The Hartree–Fock weight in [CH₂CHCHCHCHOH]⁺, from energy moments

C₅H₇O⁺ is the planar all-trans zigzag CH₂–CH–CH–CH–CH–OH, numbered 1 to 6 in that order. Its chain bonds lie in the yz plane at ±30° to +y, with the even atoms towards +z, and all its angles are 120°, with the zigzag continued by the H on O6. It has C1–C2 = 1.36, C2–C3 = 1.43, C3–C4 = 1.39, C4–C5 = 1.39, C5–O6 = 1.29, C–H = 1.09 and O–H = 0.97 Å. Ĥ is the Coulomb Hamiltonian of 6 π electrons (38 more are frozen) in 6 orbitals: π₁² π₂² π₃² of Hartree–Fock (RHF) in cc-pVDZ, and the 3 virtual π combinations closest to the STO-3G space. Its rounded integrals define a finite-basis problem, not the continuum one. Energies are in mEh, with totals counted from E(RHF) = −268.020 Eh. The Fock levels are π₁ −802 (73% on O6), π₂ −636 (31% on C3), π₃ −521 (30% on C4), π₄ −97 (37% on C3), π₅ 86 and π₆ 203 (30% on C3). Percentages are uncertified weights of orbitals on atoms and, below, of vectors in excitations i → a of the RHF determinant (only the largest are listed).

ψ is the lowest of 175 ¹A′ states (in Cs), with energy E₀. Bound w = |⟨Φ|ψ⟩|², for the RHF determinant Φ, from its Lanczos coefficients a_k (diagonal) and b_k, which encode its energy moments, and a sharp floor under the second level. Bounds are rounded outwards. Widths are taken from the printed bounds; other table entries, intermediate steps and diagnostics use unrounded values.

As exceptions, (V/D)², the share of the variance and the share of the slack come from the printed numbers.

The second ¹A′ level (82% π₃ → π₄), rounded down, is β = 166. A verified Cholesky factorization of Ĥ − β plus a rank-one term proves that only ψ lies below it (this step needs the whole matrix, and is not timed below). So w is Φ's whole weight below 166. These are the heaviest excitations in ψ, each with the norm V and mean energy D of its part of ĤΦ, and the first-order weight (V/D)² (all uncertified):
excitation | coupling V | energy D | (V/D)² | weight in ψ
π₂ π₃ → π₅ π₆ | 83 | 1142 | 0.0053 | 0.0091
π₃² → π₄² | 57 | 525 | 0.012 | 0.0086
π₃² → π₅² | 68 | 786 | 0.0075 | 0.0068
π₂² → π₄² | 62 | 700 | 0.0078 | 0.0054
π₂ π₃ → π₄ π₅ | 56 | 873 | 0.0041 | 0.0050

Their V² make up 54% of the variance, b₁² = 200.47². With a₁ = 0, Cantelli's inequality gives w ≥ 166²/(166² + 200.47²) ≈ 0.406. Next, a₂ = 913.81, so the Ritz values are 456.905 ∓ √(456.905² + 200.47²) = −42.04 and 955.85. As E₀ is below the first, averaging (Ĥ − 955.85)² in Φ gives w ≤ (200.47² + 955.85²)/997.89² ≈ 0.958 (Gauss). For the other side, the pivots of the Lanczos matrix minus β start from d₁ = −166, with d₂ = 913.81 − 166 + 200.47²/166 = 989.9. Closing the chain with a* = β + b₂²/d₂ = 166 + 352.72²/989.9 = 291.7 makes β an eigenvalue, with the levels −64, 166 and 1103.5 (Gauss–Radau) and the lowest eigenvector (1, −0.3192, 0.3166). No spectrum with these moments has less weight below β (Chebyshev–Markov–Stieltjes), so w ≥ 1/(1 + 0.3192² + 0.3166²) ≈ 0.831.

Repeating this for 10 steps (0.7 ms to find a_k and b_k), the lowest levels also enclose E₀ (Lehmann, Ritz). The last column uses the uncertified w = 0.93664:
k | a_k | b_k | d_k | a* | E₀ ≥ | E₀ ≤ | w ≥ | w ≤ | width/(1 − w)
1 | 0 | 200 | −166 | −76 | −242.2 | 0 | 0.406 | 1 | 9.4
2 | 914 | 353 | 990 | 292 | −64.0 | −42.0 | 0.831 | 0.958 | 2.0
3 | 1356 | 609 | 1065 | 514 | −50.4 | −46.1 | 0.914 | 0.947 | 0.52
4 | 1463 | 812 | 949 | 861 | −48.5 | −47.0 | 0.929 | 0.943 | 0.22
5 | 1764 | 805 | 903 | 883 | −47.99 | −47.49 | 0.9342 | 0.9398 | 0.088
6 | 1561 | 719 | 678 | 928 | −47.86 | −47.68 | 0.9356 | 0.9381 | 0.039
7 | 1893 | 954 | 965 | 1109 | −47.809 | −47.740 | 0.9362 | 0.9374 | 0.019
8 | 1972 | 965 | 863 | 1245 | −47.795 | −47.766 | 0.93650 | 0.93700 | 0.0079
9 | 2024 | 895 | 778 | 1195 | −47.790 | −47.779 | 0.93658 | 0.93680 | 0.0035
10 | 2238 | 1241 | 1042 | 1644 | −47.7881 | −47.7833 | 0.936616 | 0.936717 | 0.0016

At k = 3, 69% of the slack is in the lower bound, whose spectrum puts 0.042 at 166. The true second level has 0.0050, and the heaviest excited levels have 0.0050 at 167 (82% π₃ → π₄), 0.0041 at 443 (30% π₂ → π₆) and 0.0063 at 827 (17% π₂ π₃ → π₅ π₆), uncertified. Lowering β to 59 or −5 would leave w ≥ 0.847 or 0.562. Knowing E₀ = −47.79 would give Eckart's w ≥ 166/213.79 ≈ 0.776, and Gordon's w ≤ 1/(1 + (47.79/200.47)²) ≈ 0.947, and then [0.921, 0.941] at k = 2, [0.9337, 0.9382] at k = 3 and [0.9357, 0.9373] at k = 4.

Varying C1–C2, with new orbitals each time:
C1–C2 | b₁ | a₂ | b₂ | β | w ≥ (Cantelli) | w at k = 2 | w later | heaviest excitation
1.20 Å | 201 | 971 | 337 | 184 | 0.454 | [0.866, 0.962] | [0.9447, 0.9486] at k = 5 | 0.75% π₂ π₃ → π₅ π₆
1.36 Å | 200 | 914 | 353 | 166 | 0.406 | [0.831, 0.958] | [0.9356, 0.9381] at k = 6 | 0.91% π₂ π₃ → π₅ π₆
1.50 Å | 199 | 883 | 366 | 150 | 0.362 | [0.800, 0.956] | [0.9254, 0.9292] at k = 6 | 1.3% π₃² → π₄²
1.60 Å | 198 | 872 | 370 | 136 | 0.321 | [0.776, 0.956] | [0.9197, 0.9222] at k = 7 | 1.6% π₃² → π₄²

So w falls at each step from 1.20 Å to 1.60 Å.